Two-electron density-matrix bounds for singlet ScCN, (4e, 6o)

The model geometry, chosen for the singlet, is linear, with these bond lengths in Å: Sc–C 2.13; C–N 1.18. H is the Coulomb Hamiltonian of 4 electrons in the 6 natural orbitals of a ¹A₂ CASSCF/cc-pVDZ solution, with 15 inner orbitals (9 a₁, 3 b₁, 3 b₂) kept full. This finite model is defined by its integrals in double precision, and its lower bounds say nothing about the continuum.

Orbitals (C2v labels; main atomic weights; outer means beyond the valence shells):
1 (a₁): σ(Sc–C); C 2p 43%, C 2s 43%
2 (a₁): Sc 4sσ
3 (a₂): Sc 3dδ
4 (b₁), 5 (b₂): outer Sc p
6 (a₁): outer σ

The determinant Φ with occupations |220000⟩ lies at −851.9634 hartree. E is H's lowest singlet eigenvalue, in millihartree (mEh) from there, and −E will be called the correlation energy. How closely does each positivity condition bound E, and what does it forbid?

Energy bounds are rounded outwards (lower ones down, upper ones up). The gaps and percentages that follow come from the printed numbers.

⟨H⟩ is linear in the one- and two-electron density matrices (the moments), so its minimum under conditions that every state obeys is a lower bound, here certified in interval arithmetic. The minimizing moments are called the optimum. With annihilators a, occupations n = a†a and their total N, ⟨B†B⟩ ≥ 0 for any linear combination B of monomials aa (D), a†a† (Q) or a†a (G). For aaa (T1) or a†aa (T2), the three-electron terms cancel in ⟨B†B + BB†⟩ ≥ 0. The moments are spin-invariant, and obey the sum rules ⟨X(N − 4)⟩ = ⟨XS_z⟩ = 0 for X = 1 or a†a. So the 4 electrons form 3 singlet and 3 triplet pairs, and the 8 holes 10 and 18. The 120 distinct moments fill blocks of these sizes.
operators | A₁ | A₂ | B₁ | B₂
D, Q, spin 0 | 9 | 4 | 4 | 4
D, Q, spin 1 | 3 | 4 | 4 | 4
G, spin 0 | 12 | 8 | 8 | 8
G, spin 1 | 12 | 8 | 8 | 8
T1, spin 1/2 | 19 | 17 | 17 | 17
T1, spin 3/2 | 2 | 6 | 6 | 6
T2, spin 1/2 | 60 | 52 | 52 | 52
T2, spin 3/2 | 21 | 23 | 23 | 23

Full CI (24 ¹A₂ functions) gives a state Ψ with the leading weights |211000⟩ 0.968, |200110⟩ 0.026, |011002⟩ 0.0048, |021001⟩ 0.00033 and occupations 1.989, 0.974, 0.974, 0.027, 0.027, 0.011. By symmetry Φ has no weight in it, so the correlation energy here includes a change of configuration. Ψ proves E ≤ −126.7694 and is numerically exact, so a lower bound's gap to that is its own slack.

In the ladder, Pauli caps each spin orbital at one electron. An eigenvalue is the least value of a condition's mean square over B with coefficients of norm 1, and the last column has those below −10⁻⁵ of the next two conditions, at each optimum.
conditions | E ≥ | gap | gap over −E | seconds | eigenvalues
D | −608 | 481.2306 | 380% | 0.03 | Q −1.0, G −2.0
D+Pauli | −608 | 481.2306 | 380% | 0.03 | Q −1.0, G −2.0
DQ | −134.41 | 7.6406 | 6.0% | 0.03 | G −0.13, T1 −0.072
DG | −127.062 | 0.2926 | 0.23% | 0.05 | Q −0.0086, T1 −0.0094
DQG | −126.989 | 0.2196 | 0.17% | 0.07 | T1 −0.00052, T2 −0.0045
DQG+T1 | −126.9349 | 0.1655 | 0.13% | 0.1 | T2 −0.0043
DQG+T2 | −126.7707 | 0.0013 | 0.0010% | 0.3 | –
DQG+T1+T2 | −126.7700 | 0.0006 | 0.00047% | 0.4 | –

The D+Pauli optimum violates Q, for example on orbital 3 [Sc 3dδ]. For B = a†₃↑a†₃↓, B†B = (1−n₃↑)(1−n₃↓) = 1 − n₃↑ − n₃↓ + n₃↑n₃↓ has the mean 0.026 in Ψ, but −1.000 in that optimum. In all, Q closes 98% of the D+Pauli gap. Imposing this inequality alone gives E ≥ −588, or 4.2% of the gain from Q.

The DQ optimum violates G, for example on orbitals 1 [σ(Sc–C)], 2 [Sc 4sσ], 3 [Sc 3dδ] and 6 [outer σ]. Take B₁ = n₃↑, B₂ = n₂↓ and B₃ = a†₁↑a₆↑.
rounded mean of | Ψ | DQ
B₁†B₁ = n₃↑ | 0.487 | 0.492
B₂†B₂ = n₂↓ | 0.487 | 0.489
B₃†B₃ = (1−n₁↑)n₆↑ = n₆↑ − n₁↑n₆↑ | 0.005 | 0.009
B₁†B₂ = n₂↓n₃↑ | 0.487 | 0.490
B₁†B₃ = n₃↑a†₁↑a₆↑ | −0.002 | 0.046
B₂†B₃ = n₂↓a†₁↑a₆↑ | −0.002 | −0.034
For B = B₁ − B₂ − B₃, the last column gives ⟨B†B⟩ = 0.492 + 0.489 + 0.009 − 2×0.490 − 2×0.046 − 2×0.034 = −0.150, against 0.005 in Ψ. In all, G closes 97% of the DQ gap. Imposing this 3×3 block alone gives E ≥ −131.42, or 40% of the gain from G. All of G on these 4 orbitals gives E ≥ −127.129, or 98% of that gain.

The DG optimum violates Q, for example on orbitals 1 [σ(Sc–C)] and 2 [Sc 4sσ]. Take B₁ = a†₂↑a†₂↓ and B₂ = a†₁↑a†₁↓.
rounded mean of | Ψ | DG
B₁†B₁ = (1−n₂↑)(1−n₂↓) = 1 − n₂↑ − n₂↓ + n₂↑n₂↓ | 0.0267 | 0.0267
B₂†B₂ = (1−n₁↑)(1−n₁↓) = 1 − n₁↑ − n₁↓ + n₁↑n₁↓ | 0.0053 | 0.0055
B₁†B₂ = a₂↓a₂↑a†₁↑a†₁↓ = a†₁↑a†₁↓a₂↓a₂↑ | −0.0001 | −0.0159
In the last column the cross term's size exceeds the Cauchy–Schwarz limit √(0.0267×0.0055) = 0.0121. For B = B₁ + 2B₂, ⟨B†B⟩ = 0.0267 + 4×0.0055 − 4×0.0159 = −0.0149, against 0.0475 in Ψ. In all, Q closes 25% of the DG gap. Imposing this 2×2 block alone gives E ≥ −127.059, or 4.1% of the gain from Q. All of Q on these 2 orbitals gives E ≥ −127.059, or 4.1% of that gain.

The DQG optimum violates T1, for example on orbitals 1 [σ(Sc–C)], 2 [Sc 4sσ], 4 [outer Sc p] and 6 [outer σ]. Take B₁ = a₆↑a₄↓a₄↑ and B₂ = a₆↑a₂↑a₁↓ (braces are anticommutators).
rounded mean of | Ψ | DQG
{B₁†, B₁} = n₄↑n₄↓n₆↑ + (1−n₄↑)(1−n₄↓)(1−n₆↑) = 1 − n₄↑ − n₄↓ − n₆↑ + n₄↑n₄↓ + n₄↑n₆↑ + n₄↓n₆↑ | 0.96826 | 0.97237
{B₂†, B₂} = n₁↓n₂↑n₆↑ + (1−n₁↓)(1−n₂↑)(1−n₆↑) | 0.00012 | 0.00001
{B₁†, B₂} = [n₆↑ + (1−n₆↑)]a†₄↑a†₄↓a₂↑a₁↓ = a†₄↑a†₄↓a₂↑a₁↓ | −0.00431 | −0.00857
In the last column the cross term's size exceeds the Cauchy–Schwarz limit √(0.97237×0.00001) = 0.00312. For B = B₁ + 72B₂, ⟨B†B + BB†⟩ = 0.97237 + 5184×0.00001 − 144×0.00857 = −0.20987, against 0.96970 in Ψ. In all, T1 closes 25% of the DQG gap. Imposing this 2×2 block alone gains next to nothing. All of T1 on these 4 orbitals gives E ≥ −126.9573, or 59% of the gain from T1.

The DQG optimum violates T2, for example on orbitals 1 [σ(Sc–C)], 2 [Sc 4sσ], 3 [Sc 3dδ] and 4, 5 [outer Sc p]. Take B₁ = a†₄↓a₂↑a₁↑ and B₂ = a†₃↓a₅↑a₁↑.
rounded mean of | Ψ | DQG
{B₁†, B₁} = n₁↑n₂↑(1−n₄↓) + (1−n₁↑)(1−n₂↑)n₄↓ = n₄↓ + n₁↑n₂↑ − n₁↑n₄↓ − n₂↑n₄↓ | 0.4841 | 0.4880
{B₂†, B₂} = n₁↑(1−n₃↓)n₅↑ + (1−n₁↑)n₃↓(1−n₅↑) | 0.0157 | 0.0112
{B₁†, B₂} = [n₁↑ + (1−n₁↑)]a†₂↑a†₃↓a₅↑a₄↓ = a†₂↑a†₃↓a₅↑a₄↓ | 0.0802 | 0.0799
In the last column the cross term's size exceeds the Cauchy–Schwarz limit √(0.4880×0.0112) = 0.0739. For B = B₁ − 5B₂, ⟨B†B + BB†⟩ = 0.4880 + 25×0.0112 − 10×0.0799 = −0.0310, against 0.0746 in Ψ. In all, T2 closes 99.4% of the DQG gap. Imposing this 2×2 block alone gives E ≥ −126.9680, or 9.6% of the gain from T2. All of T2 on these 5 orbitals gives E ≥ −126.8770, or 51% of that gain.

T2 closes 99.6% of the DQG+T1 gap. Its eigenvalue −0.0043 at that optimum belongs to B = 0.42 n₃↓a₂↑ + 0.33 n₃↑a₂↑ − 0.31 n₄↑a₂↑ − 0.31 n₅↑a₂↑ − 0.31 n₄↓a₂↑ + …

The optima's moments, here and above, are uncertified. In this selection, n with no arrow counts both spins, and S is an orbital's spin.
rounded mean of | Ψ | DQG+T1+T2 | DQG+T1 | DQG | DQ
n₁ | 1.989 | 1.989 | 1.989 | 1.989 | 1.982
n₂ | 0.974 | 0.974 | 0.973 | 0.973 | 0.978
n₃ | 0.974 | 0.974 | 0.973 | 0.973 | 0.984
n₄, n₅ | 0.027 | 0.027 | 0.027 | 0.027 | 0.019
n₆ | 0.011 | 0.011 | 0.011 | 0.011 | 0.018
a†₆↑a†₆↓a₁↓a₁↑ | −0.070 | −0.070 | −0.071 | −0.071 | −0.108
S₂·S₃ | −0.730 | −0.730 | −0.729 | −0.730 | −0.735
S₄·S₅ | −0.020 | −0.020 | −0.020 | −0.020 | −0.020

So −126.7700 ≤ E ≤ −126.7694.